A dilute three-dimensional Bose gas with a hard core and one repulsive step

Spinless bosons fill space, with ħ = mass = 1 and a pair potential v(r) that is infinite for r < 0.1, 4 up to r = 1 and 0 beyond. We bound the ground-state energy per particle, e, in the thermodynamic limit, at the densities n = 0.00001, n = 5×10⁻⁷, n = 2×10⁻¹² and n = 10⁻¹⁵.

Bounds on e are rounded outwards (lower ones down, upper ones up), and the gaps between them come from the printed numbers. Each k² is rounded down.

Solve ∇²f = vf outwards, with sinh(κr)/r and cosh(κr)/r, κ = √v: κ = 2 gives f′/f = 1.1124 at r = 1. Matching 1 − a/r gives the scattering length a = 1.1124/2.1124 = 0.5266. Energies marked * are in units of the dilute limit, 2πna.

Dyson's lemma. If −∇²f + vf = k²f has f > 0 and f′ ≥ 0 up to R, then integrating along rays in the other particles' Voronoi cells gives H ≥ k²X/2, where X counts the particles with a neighbour within R. The others form a packing, so their share is at most √2/(nR³) (Hales), and e ≥ k²(1 − share)/2.

From above, take such an f with f′(b) just above 0, scaled to 1 from b on. Its product over pairs has e = (n/2)∫g(v − ½∇²ln f) (Jackson–Feenberg). The bracket is nonnegative, and as f ≤ 1 the pair distribution obeys g ≤ f²/(1 − h)², with h = n∫(1 − f²). So e ≤ e₂/(1 − h)², where e₂ = (n/2)∫(f′² + vf²).

Quantity | n = 0.00001 | n = 5×10⁻⁷ | n = 2×10⁻¹² | n = 10⁻¹⁵
na³ | 1.46×10⁻⁶ | 7.30×10⁻⁸ | 2.92×10⁻¹³ | 1.46×10⁻¹⁶
R | 66 | 180 | 12000 | 150000
k² | 0.00000557 | 2.72×10⁻⁷ | 9.14×10⁻¹³ | 4.68×10⁻¹⁶
packed share | 0.492 | 0.485 | 0.409 | 0.419
e* ≥ | 0.0427 | 0.0423 | 0.0408 | 0.0410
b | 20 | 60 | 4000 | 50000
h | 0.00537 | 0.00239 | 0.0000425 | 3.32×10⁻⁶
e₂* | 1.0325 | 1.0106 | 1.0002 | 1.0000
e* ≤ | 1.0437 | 1.0155 | 1.0003 | 1.0001

Cells (Lieb–Yngvason). In Neumann cells of side ℓ, keep a share η of the kinetic energy, with gap Δ = ηπ²/(2ℓ²), and turn the rest into UX, with U = (1 − η)k²/2. In the constant state |0⟩ of p particles, let q be the chance that a pair is within R, and q₀ ≤ 1 its value without walls. Then ⟨X⟩ ≥ x = p(q/q₀)(1 − (1 − q₀)^(p−1)), and counting pairs gives ⟨X²⟩/⟨X⟩ ≤ w = min(p, p(p − 1)q[2 + (p − 2)(4q₀ + (p − 3)q)]/x). Since X ≥ X|0⟩⟨0|X/⟨X⟩, the cell's energy Eₚ is at least the smaller root of E² − (Δ + Uw)E + ΔUx, and E₁ = 0. If Eₚ ≥ μp − c up to a p at which Eₚ ≥ μp, superadditivity extends that to all p, and e ≥ μ − c/(nℓ³). The tables show a few p, and their x, w and Eₚ* use unrounded inputs.

n = 0.00001: ℓ = 67, R = 22, k² = 0.000154 and η = 0.35 give Δ* = 11.6, U* = 1.51 and q = 0.09941. Take μ* = 0.3929.
p | 2 | 6 | 10
x | 0.1988 | 2.220 | 5.123
w | 2.000 | 6.000 | 10.00
Eₚ* | 0.2427 | 2.098 | 3.952
Eₚ* − μ*p | −0.5431 | −0.2594 | 0.023
The worst of all p ≤ 10 is p = 2, so e* ≥ 0.3929 − 0.5431/3.00763, which certifies 0.212.

n = 5×10⁻⁷: ℓ = 200, R = 54, k² = 0.0000102 and η = 0.31 give Δ* = 23.1, U* = 2.13 and q = 0.05964. Take μ* = 0.5295.
p | 2 | 3 | 10 | 16
x | 0.1193 | 0.3431 | 3.899 | 8.389
w | 2.000 | 2.430 | 10.00 | 16.00
Eₚ* | 0.2160 | 0.6095 | 4.849 | 8.475
Eₚ* − μ*p | −0.843 | −0.979 | −0.446 | 0.003
The worst of all p ≤ 16 is p = 3, so e* ≥ 0.5295 − 0.979/4, which certifies 0.284.

n = 2×10⁻¹²: ℓ = 21000, R = 2300, k² = 1.29×10⁻¹⁰ and η = 0.11 give Δ* = 186, U* = 8.67 and q = 0.004850. Take μ* = 1.241.
p | 2 | 9 | 18 | 37 | 55
x | 0.009700 | 0.3426 | 1.421 | 5.875 | 12.49
w | 2.000 | 2.404 | 3.674 | 9.393 | 19.07
Eₚ* | 0.07700 | 2.707 | 11.08 | 42.05 | 72.18
Eₚ* − μ*p | −2.405 | −8.462 | −11.258 | −3.867 | 3.925
The worst of all p ≤ 55 is p = 18, so e* ≥ 1.241 − 11.258/18.522, which certifies 0.633.

n = 10⁻¹⁵: ℓ = 360000, R = 23000, k² = 1.29×10⁻¹³ and η = 0.061 give Δ* = 702, U* = 18.3 and q = 0.001016. Take μ* = 1.541.
p | 2 | 23 | 46 | 109 | 172
x | 0.002031 | 0.5080 | 2.052 | 11.28 | 27.26
w | 2.000 | 2.547 | 4.213 | 14.82 | 34.98
Eₚ* | 0.03534 | 8.824 | 35.46 | 183.6 | 354.7
Eₚ* − μ*p | −3.04666 | −26.619 | −35.426 | 15.631 | 89.648
The worst of all p ≤ 172 is p = 46, so e* ≥ 1.541 − 35.426/46.656, which certifies 0.781.

Result | n = 0.00001 | n = 5×10⁻⁷ | n = 2×10⁻¹² | n = 10⁻¹⁵
e* ≥, cells reoptimized for Temple's Ux(Δ − Uw)/(Δ − Ux) | 0.181 | 0.254 | 0.624 | 0.778
best gap/upper bound | 80% | 72% | 37% | 22%